Local energies for Rydberg atoms with blockade on a graph of eight sites and 14 bonds

The bonds ⟨ij⟩ are 1–2, 1–3, 1–4, 2–5, 2–6, 3–4, 3–6, 3–7, 4–5, 4–8, 5–6, 5–8, 6–7, 7–8. Each atom is 0 or 1 (excited, at energy δ), and bonded atoms are never both excited. Each allowed flip has amplitude −g. Enclose the lowest eigenvalue E₀ for
  (a) g = 2 on sites 1, 2, 7, 8 and 3 elsewhere; δ = −1
  (b) g = 2; δ = −1 on sites 1, 2, 7, 8 and 0 elsewhere
  (c) g = 1; δ = 0 on sites 1, 2, 7, 8 and −3 elsewhere

Bounds are rounded outwards (lower ones down, upper ones up). Percentages come from the rounded numbers as printed.

(a) No off-diagonal element is positive, so by Perron–Frobenius some ground state is nonnegative and has every symmetry. Up to the site permutations (1 7 2 8)(3 6 5 4) and (1 2)(3 6)(4 5), the amplitudes (with their weights) are ψ₁ on 00000000 (1), ψ₂ on 10000000 (4), ψ₃ on 00100000 (4), ψ₄ on 10001000 (8), ψ₅ on 10000010 (4), ψ₆ on 00101000 (2), ψ₇ on 10001010 (4). The weight w counts the configurations that share an amplitude. H is symmetric for the squared norm Σ wψ², and ⟨H⟩ = Σ wψ(Hψ)/Σ wψ². On the amplitudes, H acts as
  (Hψ)₁ = −8ψ₂ − 12ψ₃
  (Hψ)₂ = −2ψ₁ − ψ₂ − 6ψ₄ − 4ψ₅
  (Hψ)₃ = −3ψ₁ − ψ₃ − 4ψ₄ − 3ψ₆
  (Hψ)₄ = −3ψ₂ − 2ψ₃ − 2ψ₄ − 2ψ₇
  (Hψ)₅ = −4ψ₂ − 2ψ₅ − 3ψ₇
  (Hψ)₆ = −6ψ₃ − 2ψ₆
  (Hψ)₇ = −4ψ₄ − 3ψ₅ − 3ψ₇
The row sums are −20, −13, −11, −9, −9, −8, −10, so E₀ ≥ −20 (Gershgorin).

For any positive ψ, the lowest level is a weighted average of the entry-by-entry ratios Hψ/ψ, as the overlap of ψ with that nonnegative ground state shows. So the least ratio is a lower bound (Barta), while ⟨H⟩ is an upper bound. ψ = (6, 3, 3, 2, 2, 2, 2) gives Hψ = (−60, −35, −35, −23, −22, −22, −20), with ratios of about −10, −11.67, −11.67, −11.5, −11, −11, −10. The least gives E₀ ≥ −35/3 ≥ −11.6667, and ⟨H⟩ = (−360 − 420 − 420 − 368 − 176 − 88 − 160)/(36 + 36 + 36 + 32 + 16 + 8 + 16) = −166/15 ≤ −11.0666.

ψ = (16, 9, 9, 6, 6, 6, 5) gives Hψ = (−180, −101, −99, −67, −63, −66, −57), with ratios of about −11.25, −11.22, −11, −11.17, −10.5, −11, −11.4. The least gives E₀ ≥ −57/5 = −11.4, and ⟨H⟩ = (−2880 − 3636 − 3564 − 3216 − 1512 − 792 − 1140)/(256 + 324 + 324 + 288 + 144 + 72 + 100) = −4185/377 ≤ −11.1007.

ψ = (85, 48, 47, 32, 30, 31, 27) gives Hψ = (−948, −530, −523, −356, −333, −344, −299), with ratios of about −11.15, −11.04, −11.13, −11.125, −11.1, −11.10, −11.07. The least gives E₀ ≥ −948/85 ≥ −11.1530, and ⟨H⟩ = (−80580 − 101760 − 98324 − 91136 − 39960 − 21328 − 32292)/(7225 + 9216 + 8836 + 8192 + 3600 + 1922 + 2916) ≤ −11.1050.

Hence −11.1530 ≤ E₀ ≤ −11.1050, a gap of 0.59% of the trial energy's depth below the best unsymmetrized configuration (at −3). Numerically (uncertified) E₀ ≈ −11.1052, so the lower bound has over 99% of the slack.

(b) Now
  (Hψ)₁ = −8ψ₂ − 8ψ₃
  (Hψ)₂ = −2ψ₁ − ψ₂ − 4ψ₄ − 4ψ₅
  (Hψ)₃ = −2ψ₁ − 4ψ₄ − 2ψ₆
  (Hψ)₄ = −2ψ₂ − 2ψ₃ − ψ₄ − 2ψ₇
  (Hψ)₅ = −4ψ₂ − 2ψ₅ − 2ψ₇
  (Hψ)₆ = −4ψ₃
  (Hψ)₇ = −4ψ₄ − 2ψ₅ − 2ψ₇
The row sums are −16, −11, −8, −7, −8, −4, −8, so E₀ ≥ −16.

ψ = (4, 3, 2, 2, 2, 1, 2) gives Hψ = (−40, −27, −18, −16, −20, −8, −16), with ratios −10, −9, −9, −8, −10, −8, −8. The least gives E₀ ≥ −10, and ⟨H⟩ = (−160 − 324 − 144 − 256 − 160 − 16 − 128)/(16 + 36 + 16 + 32 + 16 + 2 + 16) = −594/67 ≤ −8.8656.

ψ = (16, 11, 7, 6, 8, 4, 6) gives Hψ = (−144, −99, −64, −54, −72, −28, −52), with ratios of about −9, −9, −9.14, −9, −9, −7, −8.67. The least gives E₀ ≥ −64/7 ≥ −9.1429, and ⟨H⟩ = (−2304 − 4356 − 1792 − 2592 − 2304 − 224 − 1248)/(256 + 484 + 196 + 288 + 256 + 32 + 144) = −1235/138 ≤ −8.9492.

ψ = (32, 22, 14, 12, 16, 7, 12) gives Hψ = (−288, −198, −126, −108, −144, −56, −104), with ratios of about −9, −9, −9, −9, −9, −8, −8.67. The least gives E₀ ≥ −9, and ⟨H⟩ = (−9216 − 17424 − 7056 − 10368 − 9216 − 784 − 4992)/(1024 + 1936 + 784 + 1152 + 1024 + 98 + 576) ≤ −8.9560.

Hence −9 ≤ E₀ ≤ −8.9560, a gap of 0.63% of the trial energy's depth below the best unsymmetrized configuration (at −2). Numerically E₀ ≈ −8.9588, so the lower bound has 94% of the slack.

(c) Now
  (Hψ)₁ = −4ψ₂ − 4ψ₃
  (Hψ)₂ = −ψ₁ − 2ψ₄ − 2ψ₅
  (Hψ)₃ = −ψ₁ − 3ψ₃ − 2ψ₄ − ψ₆
  (Hψ)₄ = −ψ₂ − ψ₃ − 3ψ₄ − ψ₇
  (Hψ)₅ = −2ψ₂ − ψ₇
  (Hψ)₆ = −2ψ₃ − 6ψ₆
  (Hψ)₇ = −2ψ₄ − ψ₅ − 3ψ₇
The row sums are −8, −5, −7, −6, −3, −8, −6, so E₀ ≥ −8.

ψ = (2, 1, 2, 1, 1, 4, 1) gives Hψ = (−12, −6, −14, −7, −3, −28, −6), with ratios −6, −6, −7, −7, −3, −7, −6. The least gives E₀ ≥ −7, and ⟨H⟩ = (−24 − 24 − 112 − 56 − 12 − 224 − 24)/(4 + 4 + 16 + 8 + 4 + 32 + 4) = −119/18 ≤ −6.6111.

ψ = (7, 3, 9, 4, 2, 20, 3) gives Hψ = (−48, −19, −62, −27, −9, −138, −19), with ratios of about −6.86, −6.33, −6.89, −6.75, −4.5, −6.9, −6.33. The least gives E₀ ≥ −69/10 = −6.9, and ⟨H⟩ = (−336 − 228 − 2232 − 864 − 72 − 5520 − 228)/(49 + 36 + 324 + 128 + 16 + 800 + 36) = −3160/463 ≤ −6.8250.

ψ = (28, 10, 38, 15, 5, 88, 10) gives Hψ = (−192, −68, −260, −103, −30, −604, −65), with ratios of about −6.86, −6.8, −6.84, −6.87, −6, −6.86, −6.5. The least gives E₀ ≥ −103/15 ≥ −6.8667, and ⟨H⟩ = (−5376 − 2720 − 39520 − 12360 − 600 − 106304 − 2600)/(784 + 400 + 5776 + 1800 + 100 + 15488 + 400) ≤ −6.8482.

Hence −6.8667 ≤ E₀ ≤ −6.8482, a gap of 2.2% of the trial energy's depth below the best unsymmetrized configuration (at −6). Numerically E₀ ≈ −6.8498, so the lower bound has 91% of the slack.